Bounds on the magnetization curve of the spin-1 Heisenberg antiferromagnet on a modulated simple cubic lattice, J = (1, 1/2, 1/2, 2/3)

Spins 1 sit on an infinite simple cubic lattice with a periodic pattern of couplings. Its 3D cell has four sites (A1, A2, B1, B2), and B1(1,0,0) is B1 shifted by (1,0,0) cells. Each cell's twelve bonds form four symmetry classes:
class 1, J₁ = 1: A1–A2 (making dimers)
class 2, J₂ = 1/2: A1–B1, A1–B1(1,0,0), A1–B1(0,−1,0), A1–B1(1,−1,0), A2–B2, A2–B2(1,0,0), A2–B2(0,−1,0), A2–B2(1,−1,0) (making sheets)
class 3, J₃ = 1/2: B1–B2 (making dimers)
class 4, J₄ = 2/3: A1–B2(0,−1,−1), A2–B1(1,0,1) (making dimers)
H = Σ J Sᵢ·Sⱼ − h Σ Sᶻᵢ counts each bond once, with ħ = 1. Bound the ground-state energy per site e at every h ≥ 0, and the field h* at which all spins become polarized.

Decimal bounds and ranges are rounded outwards (lower ends down, upper ends up). Gaps and the trial energy's size come from the rounded bounds.

Let c₁, c₂, c₃, c₄ be the mean of ⟨S·S⟩ over each class, and m that of ⟨Sᶻ⟩, which by site letter is m = (1/2)m(A) + (1/2)m(B). Then e = (1/4)c₁ + c₂ + (1/8)c₃ + (1/3)c₄ − hm. A piece with total spin T has Tᶻ ≤ T, so any rising line under its levels, plotted against T, is an operator inequality in Tᶻ. Averaged over the piece's symmetry copies, it holds for these means in any state. S₁, S₂, … are a piece's spins as listed, and a sum of spins shares its letter with its quantum number.

The bond A1–A2 has levels −2, −1, 1 at T = 0, 1, 2, so c₁ ≥ max[−2, 2m(A) − 2, 4m(A) − 3].
The bond A1–B1 likewise gives c₂ ≥ max[−2, m(A) + m(B) − 2, 2m(A) + 2m(B) − 3].
The bond B1–B2 likewise gives c₃ ≥ max[−2, 2m(B) − 2, 4m(B) − 3].
The bond A1–B2(0,−1,−1) likewise gives c₄ ≥ max[−2, m(A) + m(B) − 2, 2m(A) + 2m(B) − 3].
(a) On the six-arm star {A1, A2, B1, B1(1,0,0), B1(0,−1,0), B1(1,−1,0), B2(0,−1,−1)}, K = S₂+…+S₇ and T = S₁+K give S₁·K = (1/2)T(T+1) − (1/2)K(K+1) − 1. Its lowest level for each T is −2, −3, −4, −5, −6, −7, −1, 6 at T = 0, 1, 2, 3, 4, 5, 6, 7, and Tᶻ averages to 2m(A) + 5m(B). So
  c₁ + 4c₂ + c₄ ≥ max[−7, 12m(A) + 30m(B) − 37, 14m(A) + 35m(B) − 43].
(b) On the square {A1, A1(1,0,0), B1(1,0,0), B1(1,−1,0)} (opposite corners first), K = S₁+S₂, L = S₃+S₄ and T = K+L give K·L = (1/2)T(T+1) − (1/2)L(L+1) − (1/2)K(K+1). Its lowest level for each T is −6, −5, −3, 0, 4 at T = 0, 1, 2, 3, 4, and Tᶻ averages to 2m(A) + 2m(B). So
  4c₂ ≥ max[−6, 2m(A) + 2m(B) − 6, 4m(A) + 4m(B) − 7, 6m(A) + 6m(B) − 9, 8m(A) + 8m(B) − 12].
(c) On the two-arm star {A1, B1, B2(0,−1,−1)}, K = S₂+S₃ and T = S₁+K give S₁·K = (1/2)T(T+1) − (1/2)K(K+1) − 1. Its lowest level for each T is −2, −3, −1, 2 at T = 0, 1, 2, 3, and Tᶻ averages to m(A) + 2m(B). So
  c₂ + c₄ ≥ max[−3, 2m(A) + 4m(B) − 5, 3m(A) + 6m(B) − 7].
(d) The square {A1, A2(0,0,−1), B1(1,0,0), B2(0,−1,−1)} (opposite corners first) has the levels of (b), and Tᶻ averages to 2m(A) + 2m(B). So
  2c₂ + 2c₄ ≥ max[−6, 2m(A) + 2m(B) − 6, 4m(A) + 4m(B) − 7, 6m(A) + 6m(B) − 9, 8m(A) + 8m(B) − 12].

Minimizing e under these, with c₁ ≤ 1, c₂ ≤ 1, c₃ ≤ 1, c₄ ≤ 1, |m(A)| ≤ 1 and |m(B)| ≤ 1, gives a broken line:
h | optimal c₁, c₂, c₃, c₄ | optimal m(A), m(B) | e ≥
0 to 1/6 | −1, −1, −2, −2 | 0, 0 | −13/6
1/6 to 1/3 | −4/3, −1, −2, −5/3 | 1/3, 0 | −77/36 − (1/6)h
1/3 to 2/3 | −1, −7/6, −2, −4/3 | 1/2, 0 | −19/9 − (1/4)h
2/3 to 31/24 | −8/9, −11/9, −2, −11/9 | 19/36, 0 | −227/108 − (19/72)h
31/24 to 23/12 | −1, −6/5, −19/10, −6/5 | 1/2, 1/20 | −167/80 − (11/40)h
23/12 to 11/3 | −23/14, −15/14, −1, −15/14 | 5/28, 1/2 | −55/28 − (19/56)h
11/3 to 5 | −1, −3/4, −1, −3/4 | 1/2, 1/2 | −11/8 − (1/2)h
5 to 6 | −1, −1/4, 1/3, −1/4 | 1/2, 5/6 | −13/24 − (2/3)h
6 to 7 | −1/3, 0, 1/3, 0 | 2/3, 5/6 | −1/24 − (3/4)h
above 7 | 1, 1, 1, 1 | 1, 1 | 41/24 − h
As e is concave in h, and its slope is at least −1, only the corners need proof, each by a positive combination of the inequalities. For example:
  h = 0: e = (1/8)c₃ + (1/12)c₄ + (1/4)(c₁ + 4c₂ + c₄) ≥ −1/4 − 1/6 − 7/4 = −13/6
  h = 23/12: e = (1/8)(c₁ − 2m(A)) + (1/8)(c₃ − 2m(B)) + (1/8)(c₁ + 4c₂ + c₄) + (7/24)(c₂ − m(A) − m(B)) + (5/24)(c₂ + c₄ − 2m(A) − 2m(B)) ≥ −1/4 − 1/4 − 7/8 − 49/96 − 35/48 = −251/96
  h = 7: e = (1/4)(c₁ − 4m(A)) + (5/6)(c₂ − 2m(A) − 2m(B)) + (1/8)(c₃ − 4m(B)) + (1/6)(c₄ − 2m(A) − 2m(B)) + (1/6)(c₂ + c₄ − 3m(A) − 6m(B)) ≥ −3/4 − 5/2 − 3/8 − 1/2 − 7/6 = −127/24

Trial states give upper bounds. In the cone state the spins have azimuth 0° at A1, 180° at A2, 180° at B1, 0° at B2, advancing by 0°, 0° and 180° per cell along the axes, and one polar angle θ. So e ≤ −(41/24) sin²θ + (41/24) cos²θ − h cos θ, which is least at cos θ = (6/41)h, up to 1.
State 1 has all spins up: c₁ = 1, c₂ = 1, c₃ = 1, c₄ = 1 and m = 1, so e ≤ 41/24 − h.

The pieces are added one at a time below. Gaps are relative to 1.708, the size of the trial energy at h = 0. The last column is what the inequalities allow once e is at most the trial energy, before that is rounded.
h | e ≥ from bonds | with (a) | with (b) | with (c) | with (d) | e ≤ | gap | m over its saturated value
0 | −3.417 | −2.167 | −2.167 | −2.167 | −2.167 | −1.708 (cone) | 27% | ≤ 0.41
1 | −3.417 | −2.445 | −2.399 | −2.399 | −2.366 | −1.781 (cone) | 34% | ≤ 0.53
2 | −3.417 | −2.828 | −2.697 | −2.697 | −2.643 | −2.001 (cone) | 38% | ≤ 0.63
3 | −3.417 | −3.256 | −3.054 | −3.054 | −2.983 | −2.366 (cone) | 36% | 0.07 to 0.73
4 | −3.709 | −3.709 | −3.459 | −3.459 | −3.375 | −2.879 (cone) | 29% | 0.18 to 0.81
5 | −4.209 | −4.209 | −3.959 | −3.959 | −3.875 | −3.537 (cone) | 20% | 0.29 to 0.88
6 | −4.709 | −4.709 | −4.625 | −4.559 | −4.542 | −4.342 (cone) | 12% | 0.48 to 0.95

Above h = 7 the lower bound equals the polarized state's energy, so h* ≤ 7. The cone is lower than that state up to h = 41/6. Small tilts εu, with u = −5, 5, 4, −4 on A1, A2, B1, B2 and reversed with each step along the third axis, do better. As Σ(uᵢ − uⱼ)² is 100, 648, 64 and 162 by class, they change a cell's energy by ε²/2 times hΣSᵢuᵢ² − ΣJSᵢSⱼ(uᵢ − uⱼ)² = 82h − 564, which is negative for h < 282/41. So 6.878 ≤ h* ≤ 7.000.